A one-dimensional atom A₂BC with contact forces

The real line holds two bosons A of mass 5 and charge −1, one particle B of mass 9 and charge −1 and a fixed centre C of charge 6. H = Σpᵢ²/2mᵢ + Σgᵢⱼδ(xᵢ − xⱼ) over six pairs (ħ = 1), with the charges' products g(AA) = 1, g(AB) = 1, g(AC) = −6 and g(BC) = −6. Is A₂BC stable, and where is the bottom E of its spectrum?

Decimal bounds, including those on the margin of stability, are rounded outwards (lower ones down, upper ones up). Percentages come from the printed bounds.

A pair of reduced mass μ has the cusp exp(−κ|x|), with κ = −μg: κ(AA) = −1 × 5/2 = −5/2, κ(AB) = −1 × 45/14 = −45/14, κ(AC) = 6 × 5 = 30 and κ(BC) = 6 × 9 = 54. So AC is bound at −½ × 30 × 6 = −90 and BC is bound at −½ × 54 × 6 = −162.

Share each particle's kinetic energy equally among its attractive pairs (one for A, one for B), which then have reduced masses μ(AC) = 5 and μ(BC) = 9. Dropping the AA and AB repulsion leaves E ≥ −Σμg²/2 = −342.

Barta: E is at least the least Hψ/ψ of any positive ψ. The product ψ of the six cusps cancels every δ, and decays in each gap at the rate a = Σκ of the pairs spanning it. With vᵢ = −∂ᵢ ln ψ/mᵢ, the six orderings up to reflection have
ordering | a | v | Hψ/ψ = −Σ½mv² | probability
AABC | 170/7, 375/7, 114 | −34/7, −41/7, −47/7, 0 | −2890/49 − 8405/98 − 19881/98 = −17033/49 | 0.1077
AACB | 170/7, 375/7, 333/7 | −34/7, −41/7, 0, 37/7 | −2890/49 − 8405/98 − 12321/98 = −13253/49 | 0.2582
ABAC | 170/7, 548/7, 114 | −34/7, −6, −50/7, 0 | −2890/49 − 162 − 6250/49 = −17078/49 | 0.0737
ABCA | 170/7, 548/7, 170/7 | −34/7, −6, 0, 34/7 | −2890/49 − 162 − 2890/49 = −13718/49 | 0.3461
ACAB | 170/7, 548/7, 333/7 | −34/7, 0, 43/7, 37/7 | −2890/49 − 9245/98 − 12321/98 = −13673/49 | 0.1767
BAAC | 333/7, 548/7, 114 | −37/7, −43/7, −50/7, 0 | −12321/98 − 9245/98 − 6250/49 = −17033/49 | 0.0376
The least value, in ABAC, proves E ≥ −17078/49 ≥ −348.5307. The probabilities go as 1/Πa, and averaging with their unrounded values gives E ≤ −292.2369.

The v need not be a gradient. Squaring ∂ᵢ + mᵢvᵢ proves E ≥ −max Σ½mv² whenever the separation speeds of two neighbours, before and after their exchange, add up to at least −2g: −2 for AA, −2 for AB, 12 for AC and 12 for BC. The centre C keeps v = 0. The optimum rounds to this, with v reversed and negated in mirror images.
ordering | v | Σ½mv²
AABC | −4.36, −5.36, −6.21, 0 | 292.88645
AACB | −4.82, −5.82, 0, 5.79 | 293.62045
ABAC | −4.37, −5.49, −6.64, 0 | 293.5967
ABCA | −4.88, −6, 0, 5.36 | 293.36
ACAB | −5.34, 0, 6.18, 5.3 | 293.175
BAAC | −4.78, −5.66, −6.66, 0 | 293.7958
In ABCA, for instance, AB has −1.12 − 0.88 = −2 with BACA, BC has 6 + 6 = 12 with ACBA and CA has 5.36 + 6.64 = 12 with ABAC. Hence E ≥ −293.7958.

For an upper bound, let the rate in a gap depend freely on the two groups that it separates: a = 25 for A–ABC, 49 for B–A₂C, 111 for C–A₂B, 53.7 for A₂–BC and 78.6 for AB–AC.
ordering | probability, rounded to sum to 1 | v | Σ½mv² | contacts Σga
AABC | 0.1126 | −5, −5.74, −191/30, 0 | 327.3 | 25 + 53.7 − 666 = −587.3
AACB | 0.2552 | −5, −5.74, 0, 49/9 | 278.3 | 25 − 322.2 − 294 = −591.2
ABAC | 0.0769 | −5, −268/45, −6.48, 0 | 327.1 | 25 + 78.6 − 666 = −562.4
ABCA | 0.3417 | −5, −268/45, 0, 5 | 284.6 | 25 − 471.6 − 150 = −596.6
ACAB | 0.1743 | −5, 0, 5.92, 49/9 | 283.5 | −150 − 471.6 + 49 = −572.6
BAAC | 0.0393 | −49/9, −5.92, −6.48, 0 | 326.0 | 49 + 78.6 − 666 = −538.4
The unrounded entries give E ≤ −292.5794, and sums of 3, 8 and 24 such functions, with identical particles told apart and then symmetrized, give −292.6352, −292.8279 and −292.8901 (0.81 s).

Against E ≤ −292.8901, relative gaps are 17% for shared kinetic energy, 19% for Barta and 0.17% for the unrounded v, whose bound is −293.3738 (10 ms). Dropping the AA repulsion lowers that to −306.102. Dropping the AB repulsion lowers that to −327.914. Uncertified, the optimum's multipliers (and the trial state) give probability 0.330 (0.337) to ABCA, 0.249 (0.253) to AACB and 0.169 (0.172) to ACAB, the trial state's three likeliest orderings, while ⟨δ⟩ is 11.79 (12.11) for AA, 15.94 (16.32) for AB, 26.62 (26.64) for AC and 51.83 (51.86) for BC.

The same bound on the fragments gives thresholds of at least −233.9528 for A + ABC, at least −165.9381 for B + A₂C, −162 for A₂ + BC, −90 for AB + AC and 0 for C + A₂B. So A₂BC is stable, by at least 58.9373, or about 20% of |E|.